Barta bounds for the 2pπ level of NeH¹⁰⁺ at R = 1.2

An electron in ℝ³ has H = −½Δ − 10/r_A − 1/r_B in atomic units, with A and B fixed 1.2 apart. With ξ = (r_A+r_B)/1.2 and η = (r_B−r_A)/1.2, 2pπ is ρe^(iφ)f(ξ)g(η), in cylindrical ρ and φ, where f has no node and g has no node. We enclose its energy E without any integral.

Bounds are rounded outwards (lower ones down, upper ones up). Gaps come from the printed bounds.

The atomic ψ = ρe^(iφ)exp(−5r_A) has Hψ/ψ = −25/2 − 1/r_B, which has no floor. With both cusps, ρe^(iφ)exp(−5r_A − (1/2)r_B) has Hψ/ψ = −101/8 − (5/2)cos θ, where AB subtends θ at the electron, so −121/8 ≤ E ≤ −81/8.

For E = −(25/18)p², 2r_Ar_B(H−E) acts on fg as the sum of
X = −(ξ²−1)∂² − 4ξ∂ + p²(ξ²−1) − 13.2ξ and Y = −(1−η²)∂² + 4η∂ + p²(1−η²) − 10.8η.
X's lowest eigenvalue α and Y's lowest β grow with p and cancel at 2pπ, so α + β ≥ 0 at some p proves E ≥ −(25/18)p². By Barta's inequality they lie within the ranges of Xf/f and Yg/g for positive trial functions.

From below, take p = 3.12, t = (ξ−1)/(ξ+1) in [0,1), and f = (ξ+1)^(0.12) e^(−3.12ξ)h(t). Then Xf/f has the term (6.24×2.12 − 13.2)ξ ≥ 0.0288, and the rest is −0.9888 − 0.1344t − [t(1−t)²h″ + (2 − 14.24t − 0.24t²)h′]/h. Put h = exp(∫v dt) with v = 0.01. That makes the rest
−1.0088 + 0.0079t + 0.0026t² − 0.0001t³,
which runs from −1.0088 at t = 0 to −0.9984 at 1. Adding the ξ term's 0.0288, α ≥ −0.980.
Put g = exp(∫v dη) with v = 2.73 + 0.3η. Then Yg/g = 9.7344 − 10.8η − 9.7344η² − (1−η²)(7.7529 + 1.638η + 0.09η²) + 4η(2.73 + 0.3η)
= 1.9815 − 1.518η − 0.8715η² + 1.638η³ + 0.09η⁴,
whose turning and end values are 1.0800 at η = −1, 2.3470 at −0.41, 1.0716 at 0.74 and 1.3200 at 1. So β ≥ 1.071, α + β ≥ 0.091, and E ≥ −(25/18)(3.12)² ≥ −13.52. Here and below, coefficients are shown rounded, but each step and value uses the exact ones.

From above, take p = 3.08, and f = (ξ+1)^(0.14) e^(−3.08ξ)h(t). Then Xf/f has the term (6.16×2.14 − 13.2)ξ ≤ −0.0176, and the rest is −1.1424 − 0.1596t − [t(1−t)²h″ + (2 − 14.04t − 0.28t²)h′]/h. Put h = exp(∫v dt) with v = 0.01. That makes the rest
−1.1624 − 0.0193t + 0.003t² − 0.0001t³,
which runs from −1.1624 at t = 0 to −1.1788 at 1. Adding the ξ term's −0.0176, α ≤ −1.180.
Put g = exp(∫v dη) with v = 2.91 + 0.06η. Then Yg/g = 9.4864 − 10.8η − 9.4864η² − (1−η²)(8.5281 + 0.3492η + 0.0036η²) + 4η(2.91 + 0.06η)
= 0.9583 + 0.4908η − 0.7219η² + 0.3492η³ + 0.0036η⁴,
whose turning and end values are −0.6000 at η = −1, 1.0689 at 0.64, 1.0687 at 0.72 and 1.0800 at 1. So β ≤ 1.080, α + β ≤ −0.1, and E ≤ −(25/18)(3.08)² ≤ −13.17.

At p = 3.12, α's floor −0.980 becomes −1.10 without the coefficient 0.01. At p = 3.12, β's floor 1.071 becomes −9.60 without the coefficient 2.73 and −0.12 without the coefficient 0.3. Without (ξ+1)^(0.12), Xf/f would fall like −0.72ξ and give no bound.

Tuning p and the polynomials in the two exponents, of the listed degrees in t and η, gives these bounds on E. It starts from a fit to the finite-difference results below. The slack is how far the floors lie under α and β at the true p.
degrees | lower | upper | gap/(−E) | slack under α, β | time
0, 0 | −43.5 | −3.6 | 300% | 0.1, 12 | 4 ms
0, 1 | −15.2 | −13.2 | 15% | 0.1, 1 | 30 ms
1, 2 | −13.42 | −13.29 | 0.98% | 2×10⁻⁵, 0.1 | 70 ms
1, 3 | −13.320 | −13.300 | 0.15% | 2×10⁻⁵, 0.02 | 70 ms
2, 4 | −13.3038 | −13.3012 | 0.020% | <10⁻⁶, 0.002 | 80 ms
3, 6 | −13.301657 | −13.301558 | 0.00074% | <10⁻⁶, 6×10⁻⁵ | 0.1 s
4, 8 | −13.3015933 | −13.3015909 | 1.8×10⁻⁵% | <10⁻⁶, 1×10⁻⁶ | 0.2 s

Finite differences, uncertified, give E ≈ −13.3016 and α = −β ≈ −1.108. At degree 2, the best Yg/g touches its floor at −1.00 (weight 0.06) and 0.74 (weight 0.94), the weights being the Lagrange multipliers of the search for the highest floor. As a distribution these have ⟨η⟩ = 0.64 and ⟨η²⟩ = 0.57, against the true 0.70 and 0.53.